From DQG towards DQG+T1+T2, one inequality at a time: thionyl chloride (SOCl₂), (6e, 6o)

The model geometry is Cs, with these bond lengths in Å: each S–Cl 2.12; S–O 1.45. Angles: Cl1–S–Cl2 97°, Cl1–S–O 108°. H is the Coulomb Hamiltonian of 6 electrons in the 6 natural orbitals of a ¹A′ CASSCF/cc-pVDZ solution, with 26 inner orbitals (16 a′, 10 a″) kept full. This finite model is defined by its integrals in double precision, and its lower bounds say nothing about the continuum.

Orbitals (Cs labels; main atomic weights; outer means beyond the valence shells):
1 (a′): σ(S–O); O 2p 66%, S 3p 29%
2 (a′): on O; O 2p 83%
3 (a″): π(S–O); O 2p 82%, S 3p 9%
4 (a″): mixed; S 3p 37%, Cl 3p 14%, non-valence 33%
5 (a′): partly outer
6 (a′): σ*(S–O); S 3p 41%, O 2p 22%, non-valence 19%

The determinant Φ with occupations |222000⟩ lies at −1391.3138 hartree. E is H's lowest singlet eigenvalue, in millihartree (mEh) from there, and −E will be called the correlation energy. Starting from the DQG lower bound, how much does each short violated inequality of type T1 or T2 buy?

Energy bounds are rounded outwards (lower ones down, upper ones up). The gaps and percentages that follow come from the printed numbers.

⟨H⟩ is linear in the one- and two-electron density matrices (the moments), so its minimum under conditions that every state obeys is a lower bound, here certified in interval arithmetic. The minimizing moments are called the optimum. With annihilators a, occupations n = a†a and their total N, ⟨B†B⟩ ≥ 0 for any linear combination B of monomials aa (D), a†a† (Q) or a†a (G). For aaa (T1) or a†aa (T2), the three-electron terms cancel in ⟨B†B + BB†⟩ ≥ 0. The moments are spin-invariant, and obey the sum rules ⟨X(N − 6)⟩ = ⟨XS_z⟩ = 0 for X = 1 or a†a.

Full CI (95 ¹A′ functions) gives a state Ψ with the leading weights |222000⟩ 0.951, |211110⟩ 0.011, |121101⟩ 0.0086, |220200⟩ 0.0077, |112011⟩ 0.0075, |202020⟩ 0.0066 and occupations 1.972, 1.965, 1.962, 0.038, 0.034, 0.029. Ψ proves E ≤ −116.497 and is numerically exact, so a lower bound's gap to that is its own slack. DQG gives E ≥ −119.38, a gap of 2.5% of the correlation energy, and DQG+T1+T2 gives E ≥ −116.986 (0.42%, in 0.7 s). Each step below finds a few monomials that expose a violation in the last optimum, imposes the condition on all their combinations (a small block of its matrix), and minimizes again. Progress is given as a share of the way from DQG to DQG+T1+T2. Moments are uncertified, and those of the DQG optimum include the occupations 1.970, 1.963, 1.960, 0.040, 0.037, 0.030.

Step 1. The optimum violates T1 on orbitals 1 [σ(S–O)], 2 [on O], 5 [partly outer] and 6 [σ*(S–O)]. Take B₁ = a₆↓a₂↑a₁↑ and B₂ = a₅↑a₂↓a₂↑ (braces are anticommutators).
rounded mean of | Ψ | DQG
{B₁†, B₁} = n₁↑n₂↑n₆↓ + (1−n₁↑)(1−n₂↑)(1−n₆↓) = 1 − n₁↑ − n₂↑ − n₆↓ + n₁↑n₂↑ + n₁↑n₆↓ + n₂↑n₆↓ | 0.0071 | 0.0070
{B₂†, B₂} = n₂↑n₂↓n₅↑ + (1−n₂↑)(1−n₂↓)(1−n₅↑) | 0.0006 | −0.0001
{B₁†, B₂} = −[n₂↑ + (1−n₂↑)]a†₁↑a†₆↓a₅↑a₂↓ = −a†₁↑a†₆↓a₅↑a₂↓ | −0.0009 | −0.0027
The last column's −0.0001 for B₂ is already impossible, and the cross term makes it worse. For B = B₁ + 2B₂, ⟨B†B + BB†⟩ = 0.0070 − 4×0.0001 − 4×0.0027 = −0.0042, against 0.0059 in Ψ. Then E ≥ −119.35, up by 0.03, and 1.3% of the way.

Step 2. The optimum violates T2 on orbitals 1 [σ(S–O)], 3 [π(S–O)] and 4 [mixed]. Take B₁ = a†₃↓a₄↑a₁↑ and B₂ = a†₁↓a₄↑a₃↑.
rounded mean of | Ψ | after step 1
{B₁†, B₁} = n₁↑(1−n₃↓)n₄↑ + (1−n₁↑)n₃↓(1−n₄↑) = n₃↓ − n₁↑n₃↓ + n₁↑n₄↑ − n₃↓n₄↑ | 0.0171 | 0.0172
{B₂†, B₂} = (1−n₁↓)n₃↑n₄↑ + n₁↓(1−n₃↑)(1−n₄↑) | 0.0007 | −0.0002
{B₁†, B₂} = −[n₄↑ + (1−n₄↑)]a†₁↑a†₁↓a₃↓a₃↑ = −a†₁↑a†₁↓a₃↓a₃↑ | −0.0020 | −0.0030
The last column's −0.0002 for B₂ is already impossible, and the cross term makes it worse. For B = B₁ + 4B₂, ⟨B†B + BB†⟩ = 0.0172 − 16×0.0002 − 8×0.0030 = −0.0100, against 0.0123 in Ψ. Then E ≥ −119.34, up by 0.01, and 1.7% of the way.

Step 3. The optimum violates T1 on orbitals 1 [σ(S–O)], 3 [π(S–O)], 4 [mixed] and 6 [σ*(S–O)]. Take B₁ = a₆↑a₄↑a₁↓ and B₂ = a₄↓a₄↑a₃↑.
rounded mean of | Ψ | after step 2
{B₁†, B₁} = n₁↓n₄↑n₆↑ + (1−n₁↓)(1−n₄↑)(1−n₆↑) = 1 − n₁↓ − n₄↑ − n₆↑ + n₁↓n₄↑ + n₁↓n₆↑ + n₄↑n₆↑ | 0.0068 | 0.0067
{B₂†, B₂} = n₃↑n₄↑n₄↓ + (1−n₃↑)(1−n₄↑)(1−n₄↓) | 0.0006 | −0.0002
{B₁†, B₂} = [n₄↑ + (1−n₄↑)]a†₁↓a†₆↑a₄↓a₃↑ = a†₁↓a†₆↑a₄↓a₃↑ | −0.0009 | −0.0019
The last column's −0.0002 for B₂ is already impossible, and the cross term makes it worse. For B = B₁ + 3B₂, ⟨B†B + BB†⟩ = 0.0067 − 9×0.0002 − 6×0.0019 = −0.0065, against 0.0068 in Ψ. Then E ≥ −119.33, up by 0.01, and 2.1% of the way.

Step 4. The optimum violates T1 on orbitals 1 [σ(S–O)], 2 [on O], 5 [partly outer] and 6 [σ*(S–O)]. Take B₁ = a₆↑a₅↑a₁↓ and B₂ = a₅↓a₅↑a₂↑.
rounded mean of | Ψ | after step 3
{B₁†, B₁} = n₁↓n₅↑n₆↑ + (1−n₁↓)(1−n₅↑)(1−n₆↑) = 1 − n₁↓ − n₅↑ − n₆↑ + n₁↓n₅↑ + n₁↓n₆↑ + n₅↑n₆↑ | 0.0070 | 0.0073
{B₂†, B₂} = n₂↑n₅↑n₅↓ + (1−n₂↑)(1−n₅↑)(1−n₅↓) | 0.0007 | 0.0000
{B₁†, B₂} = [n₅↑ + (1−n₅↑)]a†₁↓a†₆↑a₅↓a₂↑ = a†₁↓a†₆↑a₅↓a₂↑ | 0.0009 | 0.0021
In the last column B₂ has a mean square of about zero, which by Cauchy–Schwarz leaves no room for such a cross term. For B = B₁ − 3B₂, ⟨B†B + BB†⟩ = 0.0073 + 9×0.0000 − 6×0.0021 = −0.0053, against 0.0079 in Ψ. Then E ≥ −119.32, up by 0.01, and 2.5% of the way.

Step 5. The optimum violates T2 on orbitals 1 [σ(S–O)], 3 [π(S–O)], 4 [mixed] and 6 [σ*(S–O)]. Take B₁ = a†₆↓a₆↑a₄↑ and B₂ = a†₃↓a₆↑a₁↑.
rounded mean of | Ψ | after step 4
{B₁†, B₁} = n₄↑n₆↑(1−n₆↓) + (1−n₄↑)(1−n₆↑)n₆↓ = n₆↓ + n₄↑n₆↑ − n₄↑n₆↓ − n₆↑n₆↓ | 0.0069 | 0.0065
{B₂†, B₂} = n₁↑(1−n₃↓)n₆↑ + (1−n₁↑)n₃↓(1−n₆↑) | 0.0007 | 0.0000
{B₁†, B₂} = [n₆↑ + (1−n₆↑)]a†₃↓a†₄↑a₆↓a₁↑ = a†₃↓a†₄↑a₆↓a₁↑ | −0.0009 | −0.0018
In the last column B₂ has a mean square of about zero, which by Cauchy–Schwarz leaves no room for such a cross term. For B = B₁ + 3B₂, ⟨B†B + BB†⟩ = 0.0065 + 9×0.0000 − 6×0.0018 = −0.0043, against 0.0078 in Ψ. Then E ≥ −119.31, up by 0.01, and 2.9% of the way.

Step 6. The optimum violates T1 on orbitals 3 [π(S–O)], 4 [mixed] and 6 [σ*(S–O)]. Take B₁ = a₆↓a₆↑a₄↑ and B₂ = a₄↑a₃↓a₃↑.
rounded mean of | Ψ | after step 5
{B₁†, B₁} = n₄↑n₆↑n₆↓ + (1−n₄↑)(1−n₆↑)(1−n₆↓) = 1 − n₄↑ − n₆↑ − n₆↓ + n₄↑n₆↑ + n₄↑n₆↓ + n₆↑n₆↓ | 0.9640 | 0.9636
{B₂†, B₂} = n₃↑n₃↓n₄↑ + (1−n₃↑)(1−n₃↓)(1−n₄↑) | 0.0006 | 0.0000
{B₁†, B₂} = [n₄↑ + (1−n₄↑)]a†₆↑a†₆↓a₃↓a₃↑ = a†₆↑a†₆↓a₃↓a₃↑ | −0.0148 | −0.0193
In the last column B₂ has a mean square of about zero, which by Cauchy–Schwarz leaves no room for such a cross term. For B = B₁ + 31B₂, ⟨B†B + BB†⟩ = 0.9636 + 961×0.0000 − 62×0.0193 = −0.2330, against 0.6230 in Ψ. Then E ≥ −119.31, with no visible gain.

Step 7. The optimum violates T2 on orbitals 1 [σ(S–O)], 3 [π(S–O)], 4 [mixed] and 6 [σ*(S–O)]. Take B₁ = a†₆↓a₆↑a₃↑ and B₂ = a†₄↓a₆↑a₁↑.
rounded mean of | Ψ | after step 6
{B₁†, B₁} = n₃↑n₆↑(1−n₆↓) + (1−n₃↑)(1−n₆↑)n₆↓ = n₆↓ + n₃↑n₆↑ − n₃↑n₆↓ − n₆↑n₆↓ | 0.00967 | 0.00957
{B₂†, B₂} = n₁↑(1−n₄↓)n₆↑ + (1−n₁↑)n₄↓(1−n₆↑) | 0.00079 | 0.00003
{B₁†, B₂} = −[n₆↑ + (1−n₆↑)]a†₃↑a†₄↓a₆↓a₁↑ = −a†₃↑a†₄↓a₆↓a₁↑ | −0.00131 | −0.00185
In the last column the cross term's size exceeds the Cauchy–Schwarz limit √(0.00957×0.00003) = 0.00054. For B = B₁ + 4B₂, ⟨B†B + BB†⟩ = 0.00957 + 16×0.00003 − 8×0.00185 = −0.00475, against 0.01183 in Ψ. Then E ≥ −119.30, up by 0.01, and 3.3% of the way.

Step 8. The optimum violates T1 on orbitals 1 [σ(S–O)], 2 [on O], 5 [partly outer] and 6 [σ*(S–O)]. Take B₁ = a₅↑a₂↓a₁↑ and B₂ = a₆↑a₁↓a₁↑.
rounded mean of | Ψ | after step 7
{B₁†, B₁} = n₁↑n₂↓n₅↑ + (1−n₁↑)(1−n₂↓)(1−n₅↑) = 1 − n₁↑ − n₂↓ − n₅↑ + n₁↑n₂↓ + n₁↑n₅↑ + n₂↓n₅↑ | 0.0104 | 0.0109
{B₂†, B₂} = n₁↑n₁↓n₆↑ + (1−n₁↑)(1−n₁↓)(1−n₆↑) | 0.0007 | −0.0001
{B₁†, B₂} = [n₁↑ + (1−n₁↑)]a†₂↓a†₅↑a₆↑a₁↓ = a†₂↓a†₅↑a₆↑a₁↓ | −0.0012 | −0.0021
The last column's −0.0001 for B₂ is already impossible, and the cross term makes it worse. For B = B₁ + 4B₂, ⟨B†B + BB†⟩ = 0.0109 − 16×0.0001 − 8×0.0021 = −0.0075, against 0.0120 in Ψ. Then E ≥ −119.29, up by 0.01, and 3.8% of the way.

Some later steps, taken in the same way:
step | type | the block's lowest eigenvalue | E ≥ | of the way | gap over −E
10 | T1 | −0.00035 | −119.24 | 5.8% | 2.4%
15 | T1 | −0.00028 | −119.18 | 8.4% | 2.3%
20 | T1 | −0.00020 | −119.14 | 10% | 2.3%
30 | T1 | −0.00011 | −119.10 | 12% | 2.2%
40 | T1 | −0.000026 | −119.08 | 13% | 2.2%

At step 10, withdrawing the block of step 1, 2, 3, 4, 5, 6, 7 or 8 would cost under 0.01, under 0.01, 0.01, under 0.01, under 0.01, under 0.01, under 0.01 or under 0.01 mEh. After step 40, the whole matrices still have an eigenvalue of −0.00084 in T1 and −0.0012 in T2.